A quantum dot of 17 unit cubes in four layers

Layer 1:
· · · ·
· · A ·
B C · ·
· · · ·

Layer 2:
D · · ·
E F G H
I J · ·
K L M ·

Layer 3:
· · · ·
· · · ·
N O · ·
P · · ·

Layer 4:
· · · ·
· · · ·
Q · · ·
· · · ·

Layers are stacked along z, with x to the right and y up the page. Bound the lowest eigenvalue λ of the continuum −∇² in the union of A to Q, with ψ = 0 on its surface. Then bound the probabilities of some well-occupied cubes.

Bounds, including those on probabilities, are rounded outwards (lower ones down, upper ones up). Gaps and the probabilities' ranges come from the printed bounds.

Enlarging the dot lowers λ, so the enclosing 4×4×4 box gives λ ≥ π²(1/16 + 1/16 + 1/16) ≥ 1.850. The ball of the same volume 17, with a radius just under 1.5951, lies lower too (Faber–Krahn), so λ ≥ π²/1.5951² ≥ 3.879. Along a wall-to-wall chord of length ℓ, the kinetic energy is at least π²/ℓ² per unit probability. Summed over the axis-parallel chords through a point, 1/ℓ² is 1/16 + 1/16 + 1/4 = 3/8 in I; 1/16 + 1/9 + 1/4 = 61/144 in K; 1/9 + 1/9 + 1/4 = 17/36 in J; 1/16 + 1/4 + 1/4 = 9/16 in N; 1/16 + 1/16 + 1 = 9/8 in E; 1/16 + 1/9 + 1 = 169/144 in F; and no less in A, B, C, D, G, H, L, M, O, P and Q. So λ ≥ 3π²/8 ≥ 3.701.

A plane section, which costs at least its own lowest level (certified separately), can replace two of the chords. Each cube then pays for its section and for the chord normal to it.

normal | sections and their lower bounds | a cheapest cube | λ ≥
x | BDEIKNPQ 4.14; CFJLO 6.55; AG 12.33; H, M 19.73 | E: 4.14 + π²/16 | 4.75
y | BCIJNOQ 3.49; AEFGH 8.03; KLMP 9.35; D 19.73 | I: 3.49 + π²/16 | 4.10
z | DEFGHIJKLM 3.33; NOP 9.58; BC 12.33; A, Q 19.73 | I: 3.33 + π²/16 | 3.94

The inscribed 2×1×3 box BCIJNO gives λ ≤ 49π²/36 ≤ 13.44. A better trial state mixes the normalized ground states of four boxes, each extended by zero: u₁ on BCIJNO (2×1×3, level 13.44), u₂ on EFIJKL (2×3×1, level 13.44), u₃ on IKNP (1×2×2, level 14.81) and u₄ on BINQ (1×1×4, level 20.36). Where they overlap, (∫uᵢuⱼ, ∫∇uᵢ·∇uⱼ) is (0.512, 2.40) for u₁u₂; (0.291, 1.77) for u₁u₃ and u₂u₃; (0.535, 6.92) for u₁u₄; (0.250, 1.04) for u₂u₄; (0.510, 6.59) for u₃u₄. These are rounded to the safe side, and ψ = 10u₁ + 10u₂ + 5u₃ − u₄ has ∫ψ² ≥ 365.8 and ∫|∇ψ|² ≤ 3687.51, so λ ≤ 10.09.

Hersch's method gives each shared face its own number p, and adds p∫ψ² over that face to the energy on one side and −p∫ψ² on the other, which changes nothing in total. Each cube then separates into intervals with these Robin coefficients at their ends (∞ at walls), and λ is at least the lowest cube's level. The table gives each interval's two coefficients and its ground state, with rounded constants and coordinates measured within the cube, and adds up the exact levels, each rounded down.

cube | x ends: ground state | y | z | level ≥
A | (∞, ∞): sin(πx) | (∞, ∞): sin(πy) | (∞, −3.4): sinh(3.39z) | 9.86 + 9.86 − 11.51 = 8.21
B | (∞, 0): sin(πx/2) | (∞, ∞): sin(πy) | (∞, −2.2): sinh(2.14z) | 2.46 + 9.86 − 4.58 = 7.74
C | (0, ∞): cos(πx/2) | (∞, ∞): sin(πy) | (∞, −2.2): sinh(2.14z) | 2.46 + 9.86 − 4.58 = 7.74
D | (∞, ∞): sin(πx) | (−3.4, ∞): sinh(3.39(1−y)) | (∞, ∞): sin(πz) | 9.86 − 11.51 + 9.86 = 8.21
E | (∞, 0.1): sin(1.63x) | (−2.2, 3.4): sinh(2.19(1−y) + 0.76) | (∞, ∞): sin(πz) | 2.66 − 4.79 + 9.86 = 7.73
F | (−0.1, 2.9): sin(1.11(1−x) + 0.37) | (−1.9, ∞): sinh(1.80(1−y)) | (∞, ∞): sin(πz) | 1.24 − 3.24 + 9.86 = 7.86
G | (−2.9, 3.4): sinh(2.90(1−x) + 1.3) | (∞, ∞): sin(πy) | (3.4, ∞): sin(2.51(1−z)) | −8.41 + 9.86 + 6.28 = 7.73
H | (−3.4, ∞): sinh(3.39(1−x)) | (∞, ∞): sin(πy) | (∞, ∞): sin(πz) | −11.51 + 9.86 + 9.86 = 8.21
I | (∞, 0.1): sin(1.63x) | (1.2, 2.2): cos(1.59y − 0.65) | (2.2, 1.1): cos(1.57z − 0.95) | 2.66 + 2.53 + 2.44 = 7.63
J | (−0.1, ∞): sin(1.50(1−x)) | (1.5, 1.9): cos(1.61y − 0.75) | (2.2, 1.7): cos(1.70z − 0.91) | 2.26 + 2.60 + 2.88 = 7.74
K | (∞, 0.9): sin(1.99x) | (∞, −1.2): sinh(0.790y) | (∞, 1.2): sin(2.09z) | 3.97 − 0.63 + 4.37 = 7.71
L | (−0.9, 3.4): sinh(0.555(1−x) + 0.16) | (∞, −1.5): sinh(1.29y) | (∞, ∞): sin(πz) | −0.31 − 1.66 + 9.86 = 7.89
M | (−3.4, ∞): sinh(3.39(1−x)) | (∞, ∞): sin(πy) | (∞, ∞): sin(πz) | −11.51 + 9.86 + 9.86 = 8.21
N | (∞, 0.9): sin(1.99x) | (1.4, ∞): sin(2.15(1−y)) | (−1.1, 3.4): sinh(0.913(1−z) + 0.28) | 3.97 + 4.61 − 0.84 = 7.74
O | (−0.9, ∞): sin(0.542(1−x)) | (∞, ∞): sin(πy) | (−1.7, ∞): sinh(1.55(1−z)) | 0.29 + 9.86 − 2.42 = 7.73
P | (∞, ∞): sin(πx) | (∞, −1.4): sinh(1.14y) | (−1.2, ∞): sinh(0.790(1−z)) | 9.86 − 1.31 − 0.63 = 7.92
Q | (∞, ∞): sin(πx) | (∞, ∞): sin(πy) | (−3.4, ∞): sinh(3.39(1−z)) | 9.86 + 9.86 − 11.51 = 8.21

Hence λ ≥ 7.63, set by I, which beats the planes' 4.75. Subdividing tightens this. Each row below uses the optimal p on its grid for the lower bound, and Rayleigh–Ritz with piecewise triquadratic functions for the upper one. Graded parts grow as 1:3:5 from both ends.

parts per side | numbers p | functions | lower | upper | gap/upper | time
1 | 21 | 43 | 7.73 | 8.80 | 12% | 10 ms
2 equal | 288 | 663 | 7.85 | 8.66 | 9.4% | 50 ms
4 equal | 2784 | 6895 | 8.16 | 8.57 | 4.8% | 0.6 s
4 graded | 2784 | 6895 | 8.27 | 8.55 | 3.3% | 0.6 s
6 graded | 9936 | 25223 | 8.38 | 8.53 | 1.8% | 4.5 s

Add a potential ±v where the ground state has probability P. As a trial state it gives λ(±v) ≤ λ ± vP, so with λ ≤ 8.53, Hersch's lower bounds on λ(+v) and λ(−v) confine P.

place | v | λ(+v) ≥ | λ(−v) ≥ | proved range of P | best trial state
I | 5 | 9.62 | 6.19 | 21.8% to 46.8% | 34.5%
J | 5 | 9.34 | 6.39 | 16.2% to 42.8% | 28.5%
N | 5 | 8.57 | 7.56 | 0.8% to 19.4% | 8.2%